A moment bootstrap for the extended Hubbard model on the sawtooth chain at n = 2/3

Spin-½ electrons move on an infinite one-dimensional lattice with sites A and B in each cell. Each cell's bonds, with the far end's cell offset in brackets, are of two types:
  α (base): A–A(1), with t = 1
  β (teeth): A–B, B–A(1), with t = 1.5
Coordination numbers are 4 for A, and 2 for B.

  H = Σ_bonds [−t T_ij + V n_i n_j] + Σ_sites U d_i,

with T_ij = Σ_σ (c†_iσ c_jσ + h.c.), n_i = n_i↑ + n_i↓ and d_i = n_i↑ n_i↓. Here V = 1 and U = 6. There are n = 2/3 electrons per site, or 4/3 per cell, and e is the ground-state energy per site. Which families of operators raise the lower bound on e most?

Bounds on e are rounded outwards (lower ones down, upper ones up). Gaps and percentages come from the rounded bounds.

For any operators O_a, the matrix ⟨O_a† O_b⟩ is positive semidefinite. The expectation values (moments) of a ground state averaged over the symmetries of H obey this. So the least energy of all symmetric moments that do, and that have the given density, is a lower bound, which a sum of squares certifies. Sites are named by position, so B1 is site B of cell 1. The equations of motion
  [c↑(A1), H] = −[c↑(A0) + c↑(A2)] − 1.5 [c↑(B0) + c↑(B1)] + 6 n↓(A1) c↑(A1) + [n(A0) + n(B0) + n(B1) + n(A2)] c↑(A1),
  [c↑(B0), H] = −1.5 [c↑(A0) + c↑(A1)] + 6 n↓(B0) c↑(B0) + [n(A0) + n(A1)] c↑(B0)
suggest which O to try.

Positive density matrices on single bonds, kept throughout, give e ≥ −1.9526. At that optimum the amplitudes g = ⟨c†_i↑ c_j↑⟩ around site A have Σg² = 2 × 0.342² + 2 × 0.328² ≈ 0.449, above Pauli's limit ⟨n↑⟩(1 − ⟨n↑⟩) = 0.342 × 0.658 ≈ 0.225. Operators are taken from windows: those of radius 0 to 3, counted in bonds, around the site B0 hold 1, 3, 7 and 11 sites. Taking as O every c_i and c†_i in the largest window gives −1.4682. That optimum has Σg² = 2 × 0.154² + 2 × 0.268² ≈ 0.191. The site is empty, spin up, spin down or doubly occupied with probabilities 0.475, 0.248, 0.248 and 0.029, for which Cauchy–Schwarz allows 0.248(√0.475 + √0.029)² ≈ 0.183, so no state has these moments. Adding b_iσ = (2n_i,−σ − 1)c_iσ gives −1.3057. With windows of radius 0, 1, 2 and 3 this bound is −1.9526, −1.8730, −1.3312 and −1.3057.

Upper bounds come from trial states. Uncorrelated sites, filled at random so as to minimize just the on-site terms, have energy 2/3. A Hartree–Fock state in a tripled cell (local spins up to 0.30, hardly any net spin, densities that differ by up to 0.12 on equivalent sites) gives e ≤ −0.8518. Matrix-product states of bond dimension 16, 40 and 100 give e ≤ −0.9863, −0.9926 and −0.9940. A gap is the distance from a lower bound to −0.9940, relative to the energy 2/3 + 0.9940 ≈ 1.6607 gained over the uncorrelated sites.

Each round now tries every remaining family and keeps the best. One-site operators fill the window of radius 2, and the others that of radius 1, which has 3 bonds. Here a pair i, j is a bond; a triple i, j, k is any three connected sites; ñ_i = n_i − 1; S is the spin. Adjoints and all spin components are included. The 3-site ρ is the density matrix of the sites A0 B0 A1, B0 A1 B1, A0 A1 B1 and A0 A1 A2. A ground state also has ⟨[H, O]⟩ = 0, which is tried for number-conserving O of low degree whose equation needs no new moments. Each entry is the rise of the rounded lower bound, in percent of the distance 0.3117 from −1.3057 to the upper bound, and 0 stands for anything under 0.05.
family | new moments at first | round 1 | round 2 | round 3 | round 4 | round 5 | round 6
{n_i, n_i², S_i, c†_i c_j} | 52 | 42.4 | 0.1 | 3.4 | 2.0 | 1.7 | kept
{c_i c_i, c_i c_j} | 18 | 1.6 | 0 | 0.3 | 0.1 | 0 | 0
ñ_i c_j | 55 | 51.4 | kept | kept | kept | kept | kept
S_i c_j | 56 | 6.8 | 10.3 | 4.1 | kept | kept | kept
c†_i c_j c_j | 58 | 1.2 | 4.1 | 2.5 | 2.1 | kept | kept
S_i S_j | 2 | 0 | 0 | 0 | 0 | 0 | 0
{c†_i b_j, b†_i b_j} | 26 | 0 | 0 | 0 | 0 | 0 | 0.8
S_i b_j | 56 | 2.7 | 2.7 | 3.4 | 1.9 | 1.1 | 0.9
c†_i c_j c_k | 61 | 0 | 2.9 | 1.2 | 0.9 | 1.4 | 1.4
ñ_i ñ_j c_k | 41 | 0 | 0.7 | 0.2 | 0.2 | 0.2 | 0.2
3-site ρ | 210 | 44.6 | 11.3 | kept | kept | kept | kept
⟨[H, O]⟩ = 0 | 0 | no equations | 0.1 | 0.4 | 0.5 | 0.8 | 0.6
Once 3-site ρ is in, the gain from {n_i, n_i², S_i, c†_i c_j} grows from 0.1% to 3.4%. Most of what {n_i, n_i², S_i, c†_i c_j} offered in round 1 is also supplied by ñ_i c_j. Most of what 3-site ρ offered in round 1 is also supplied by ñ_i c_j.

In the ladder each row adds to those above it. The last columns are some uncertified means at one optimum. Sums and limits use their unrounded values.
added | moments | largest matrix | seconds for this solve alone | lower bound | gap | d_i on A | T_ij on α | n_i n_j on α | T_ij on β | n_i n_j on β | Σg² | its Cauchy–Schwarz limit
bonds only | 22 | 4 | <0.1 | −1.9526 | 58% | 0.085 | 1.366 | 0.200 | 1.313 | 0.200 | 0.449 | 0.220
c_i | 34 | 11 | <0.1 | −1.4682 | 29% | 0.029 | 0.615 | 0.050 | 1.074 | 0.288 | 0.191 | 0.183
b_i | 62 | 22 | <0.1 | −1.3057 | 19% | 0.049 | 0.610 | 0.043 | 1.022 | 0.245 | 0.177 | 0.197
ñ_i c_j | 117 | 28 | <0.1 | −1.1455 | 9.1% | 0.038 | 0.606 | 0.243 | 0.986 | 0.310 | 0.168 | 0.190
3-site ρ | 304 | 28 | 0.2 | −1.1104 | 7.0% | 0.045 | 0.624 | 0.266 | 0.995 | 0.310 | 0.172 | 0.196
S_i c_j | 336 | 34 | 0.3 | −1.0975 | 6.2% | 0.045 | 0.633 | 0.268 | 0.992 | 0.311 | 0.173 | 0.197
c†_i c_j c_j | 368 | 40 | 0.3 | −1.0908 | 5.8% | 0.046 | 0.629 | 0.272 | 0.997 | 0.312 | 0.174 | 0.197
{n_i, n_i², S_i, c†_i c_j} | 387 | 40 | 0.3 | −1.0856 | 5.5% | 0.046 | 0.634 | 0.269 | 0.993 | 0.317 | 0.173 | 0.197
c†_i c_j c_k | 435 | 46 | 0.5 | −1.0812 | 5.3% | 0.046 | 0.631 | 0.271 | 0.993 | 0.318 | 0.173 | 0.197
all the others at once | 518 | 55 | 0.6 | −1.0754 | 4.9% | 0.049 | 0.622 | 0.276 | 1.002 | 0.316 | 0.174 | 0.199

From the bound −1.0812 after round 6, leaving out c_i costs 0.1272; b_i costs 0.0345; 3-site ρ costs 0.0174; ñ_i c_j costs 0.0171; c†_i c_j c_j costs 0.0073; S_i c_j costs 0.0068; {n_i, n_i², S_i, c†_i c_j} costs 0.0053; c†_i c_j c_k costs 0.0044.

The gap 0.0814 of the best bound splits among the terms of H by the difference of their uncertified means:
term | coefficient per site | mean in the bound | in the best trial state | part of the gap
d_i on A | 3 | 0.0487 | 0.0495 | 0.0024
d_i on B | 3 | 0.0461 | 0.0539 | 0.0234
T_ij on α bonds | −0.5 | 0.6221 | 0.6134 | 0.0044
n_i n_j on α bonds | 0.5 | 0.2759 | 0.2975 | 0.0108
T_ij on β bonds | −1.5 | 1.0018 | 0.9849 | 0.0254
n_i n_j on β bonds | 1 | 0.3160 | 0.3311 | 0.0151
These approximate parts add up to 0.0815.

Result: −1.0754 ≤ e ≤ −0.9940, a gap of 4.9%. The best mean-field energy found, −0.8518, is too high by 0.1422 to 0.2236.